Three charges, antisymmetric: a lower bound from the local energy, built term by term

Particles 1, 2 and 3 move with masses 1, 1 and 0.2 and charges −1, −1 and 2, and their centre of mass is at rest. The distances of 1 and 2 from 3 are a and b, and from each other u. Throughout, ∇² stands for Σ∇ᵢ²/mᵢ and ∇f·∇g for Σ∇ᵢf·∇ᵢg/mᵢ, summed over the moving particles. E is the lowest level with orbital angular momentum 0 whose spatial wave function is antisymmetric in 1 and 2. In units with ħ = 1, in which the Coulomb energy of unit charges at unit distance is 1,
  H = −∇²/2 + V, with V = −2/a − 2/b + 1/u.
A large variational calculation gives E ≈ −0.370540 (computed), and the continuum for this symmetry starts at −1/3. The task is to prove a lower bound without a basis set.

Use Hylleraas's coordinates s = a + b, t = a − b and u. Let p = ab, and let c = (a² + b² − u²)/(2ab) be the cosine of the angle at 3. So V = 1/u − 2s/p, and the configurations are |t| ≤ u ≤ s. The lowest state is unique and has no nodes beyond those that its symmetry forces, so it is χ times a function of s, t and u that is even in t, where χ = st. As ∇²χ = 0, ∇²(χf) = χΔf, where Δf = ∇²f + 2∇χ·∇f/χ. Then
  |∇s|² = 12 + 10c, |∇t|² = 12 − 10c, |∇u|² = 2, ∇s·∇t = 0, ∇s·∇u = s(1 − c)/u, ∇t·∇u = t(1 + c)/u, Δs = 24/s + 12s/p + 20c/s, Δt = 24/t − 12t/p − 20c/t, Δu = 8/u.

The local energy of φ = χ exp(−S) is
  W = Hφ/φ = V + ΔS/2 − |∇S|²/2.
For any state ψ of this form, integration by parts gives ⟨ψ|H − W|ψ⟩ = ∫|∇ψ − ψ∇φ/φ|²/2 ≥ 0, so E ≥ inf W (Barta's inequality). Here S must be finite inside the region. It may have cusps, but no kink across a surface, which would add a delta function to W. W is concave in the coefficients of S, so optimizing them is a convex problem with one constraint for each configuration, and only a few constraints are active. Adding a multiple of f to S changes W at the rate Δf/2 − ∇S·∇f. It can raise the best bound by at most its coefficient times the sum of these rates, weighted by the active constraints' Lagrange multipliers. Limits are for ε → 0⁺. Where W diverges, the constraint is that its leading coefficient is not negative, and the rates are those of that coefficient. The rates use the printed coefficients. Multipliers and optimized values are only computed. The multipliers add up to 1, apart from those where W diverges, and negligible ones are left out. “Proved” means that W ≥ the bound, with its denominators cleared, was verified rigorously for all configurations by Bernstein subdivision. Proved bounds are rounded down, and the gaps and their percentages come from the bounds and E as printed.

Start with S = αs + βu, for which
  W = 12α/s + (4β + 1)/u − 6α² − β² − αβs(1 − c)/u + 2(3α − 1)s/p + 10αc/s − 5α²c.
With β = 0 and α = 0.334, E ≥ −1.23 is proved, which leaves a gap of 0.86 to the computed E.
At the optimum, the active constraints are:
  (1) s = 2/ε, t = 1/ε, u = 1/ε (both far away, in line on the same side of 3): W → −11α² − β², multiplier 1
  (2) s = 10 + ε, t = 10, u = 10 (particle 2 at 3, in line on the same side of 3): εW → 12α − 4, multiplier 0.61

Each new term comes from a scan of simple ones, with constants sized from the variational wave function. Every candidate in turn is added, with all the coefficients roughly optimized, and one is picked by how much of the gap it closes, with a penalty for a long Δf. The other candidates shown are sampled afterwards, favouring those that gain, but leaving out any that beat it or nearly tie. Pairs of the candidates shown are tried too, though some may be skipped. A pair is kept only if it looks clearly better than those tried that include the term picked and have no tiny coefficient. The search also tries dropping a term that it added earlier, or changing any constant in it. These tries are reported only when they are adopted.

Round 1. About 90 candidates are tried for a term γf, including these:
  f = t²/(100 + s)³, Δf = 12(6 − 5c)/(100 + s)³ − 24t²/(p(100 + s)³) − 12t²(6 + 5c)/(s(100 + s)⁴) − 36st²/(p(100 + s)⁴) + 24t²(6 + 5c)/(100 + s)⁵.
  f = ln(10 + a) + ln(10 + b), Δf = 12/(a(10 + a)) + 2(6 + 5c)/(s(10 + a)) + 2(6 − 5c)/(t(10 + a)) − 6/(10 + a)² + 12/(b(10 + b)) + 2(6 + 5c)/(s(10 + b)) + 2(5c − 6)/(t(10 + b)) − 6/(10 + b)².
  f = u²/(10 + s), Δf = 20/(10 + s) + 4s(c − 1)/(10 + s)² − 4u²(6 + 5c)/(s(10 + s)²) − 12su²/(p(10 + s)²) + 4u²(6 + 5c)/(10 + s)³.
  f = t²/(5 + u), Δf = 12(6 − 5c)/(5 + u) − 24t²/(p(5 + u)) − 4t²(3 + c)/(u(5 + u)²) + 4t²/(5 + u)³.
  f = t²u/s², Δf = 8t²(1 + c)/(s²u) + 12u(6 − 5c)/s² + 4t²u(6 + 5c)/s⁴ − 48t²u/(s²p).
  f = t²/(s + u), Δf = 12(6 − 5c)/(s + u) − 24t²/(p(s + u)) − 4t²(6 + 5c)/(s(s + u)²) − 4t²(3 + c)/(u(s + u)²) − 12st²/(p(s + u)²) + 4st²(1 − c)/(u(s + u)³) + 4t²(7 + 5c)/(s + u)³.
With all the coefficients optimized again:
  f | rates at (1), (2) | weighted sum | best γ | bound
  t²/(100 + s)³ | 0, −0.00020 | −0.00012 | no gain (meaning under about 1% of what is left to gain)
  ln(10 + a) + ln(10 + b) | 0, 1.2 | 0.73 | 4.1 | −0.46
  u²/(10 + s) | 1.84, −3 | 0.01 | no gain
  t²/(5 + u) | 0, −16 | −9.8 | no gain
  t²u/s² | 1.8, −48 | −27 | −0.015 | −1.04
  t²/(s + u) | 0.82, −15 | −8.3 | −0.040 | −0.99
Keep ln(10 + a) + ln(10 + b), so that S = αs + βu + γ(ln(10 + a) + ln(10 + b)).
With γ = 4, β = 0.08 and α = −0.006, E ≥ −0.465 is proved, which leaves a gap of 0.094.
At the optimum, the active constraints are:
  (1) s = 28.8, t = 24.3, u = 24.3 (in line on the same side of 3): multiplier 0.68
  (2) s = 1/ε + 4.3, t = 1/ε, u = 1/ε + 4.3 (particle 1 far away, in line on opposite sides of 3): multiplier 0.32
Constraint (2) lies on s = 1/ε + ℓ, t = 1/ε, u = 1/ε + ℓ for some ℓ, where
  W → 4(3α − 1)/ℓ + 12γ/(ℓ(10 + 0.5ℓ)) − (11γ² + 12γ)/(4(10 + 0.5ℓ)²) − (α + β + 0.5γ/(10 + 0.5ℓ))².

Round 2. About 90 candidates are tried for a term δf, including these:
  f = ln(100 + s), Δf = 4(6 + 5c)/(s(100 + s)) + 12s/(p(100 + s)) − 2(6 + 5c)/(100 + s)².
  f = st²/(1000 + s² + t²).
  f = t²/(100 + s)², Δf = 12(6 − 5c)/(100 + s)² − 24t²/(p(100 + s)²) − 8t²(6 + 5c)/(s(100 + s)³) − 24st²/(p(100 + s)³) + 12t²(6 + 5c)/(100 + s)⁴.
One more from the sample is left out, because its weighted sum of rates is unreliable.
With all the coefficients optimized again:
  f | rates at (1), (2) | weighted sum | best δ | bound
  ln(100 + s) | −0.0085, 0 | −0.0058 | −7.1 | −0.447
  st²/(1000 + s² + t²) | −1.2, 0.42 | −0.68 | −0.14 | −0.406
  t²/(100 + s)² | −0.0059, 0 | −0.0040 | −9.7 | −0.436
Keep st²/(1000 + s² + t²), so that S = αs + βu + γ(ln(10 + a) + ln(10 + b)) + δst²/(1000 + s² + t²).
With δ = −0.14, γ = 2.6, β = 0.03 and α = 0.086, E ≥ −0.407 is proved, which leaves a gap of 0.036.
At the optimum, the active constraints are:
  (1) s = 19, t = 13.5, u = 17.9 (123° apart as seen from 3): multiplier 0.62
  (2) s = 146.6, t = 140, u = 140 (in line on the same side of 3): multiplier 0.38

Round 3. About 90 candidates are tried for a term ηf, including these:
  f = u²/s, Δf = 4(4 + c)/s − 12u²/(sp).
  f = su²/(1000 + s² + t²).
  f = ln(10 + s), Δf = 4(6 + 5c)/(s(10 + s)) + 12s/(p(10 + s)) − 2(6 + 5c)/(10 + s)².
  f = su²/(3000 + s² + t²).
With all the coefficients optimized again:
  f | rates at (1), (2) | weighted sum | best η | bound
  u²/s | −1.3, 2.8 | 0.26 | 0.0047 | −0.405
  su²/(1000 + s² + t²) | −0.022, 0.95 | 0.35 | 0.027 | −0.399
  ln(10 + s) | 0.043, −0.015 | 0.021 | 1.1 | −0.387
  su²/(3000 + s² + t²) | 0.057, 0.83 | 0.35 | 0.036 | −0.398
Keep ln(10 + s), so that S = αs + βu + γ(ln(10 + a) + ln(10 + b)) + δst²/(1000 + s² + t²) + η ln(10 + s).
With η = 1.1, δ = −0.2, γ = 1.42, β = 0.04 and α = 0.12, E ≥ −0.3881 is proved, which leaves a gap of 0.018.

So far, S = 0.12s + 0.04u + 1.42(ln(10 + a) + ln(10 + b)) − 0.2st²/(1000 + s² + t²) + 1.1 ln(10 + s)
gives E ≥ −0.3881. The gap is 2.0% of the first one, and 47% of the binding energy. Optimized, all the terms give −0.3874, and leaving out one that was added earlier would give:
  without ln(10 + a) + ln(10 + b): −0.558
  without st²/(1000 + s² + t²): −0.451

The search went further. Those steps are left out, as each gained little or was not proved, but they did lead to a better bound. The best one proved is E ≥ −0.3839, which leaves a gap of 0.013, and comes from
  S = 0.1455s + 0.01u + 1.5(ln(10 + a) + ln(10 + b)) − 0.185st²/(1000 + s² + t²) + 0.5 ln(10 + s) + 0.046u²/(10 + s) − 0.005u³/s².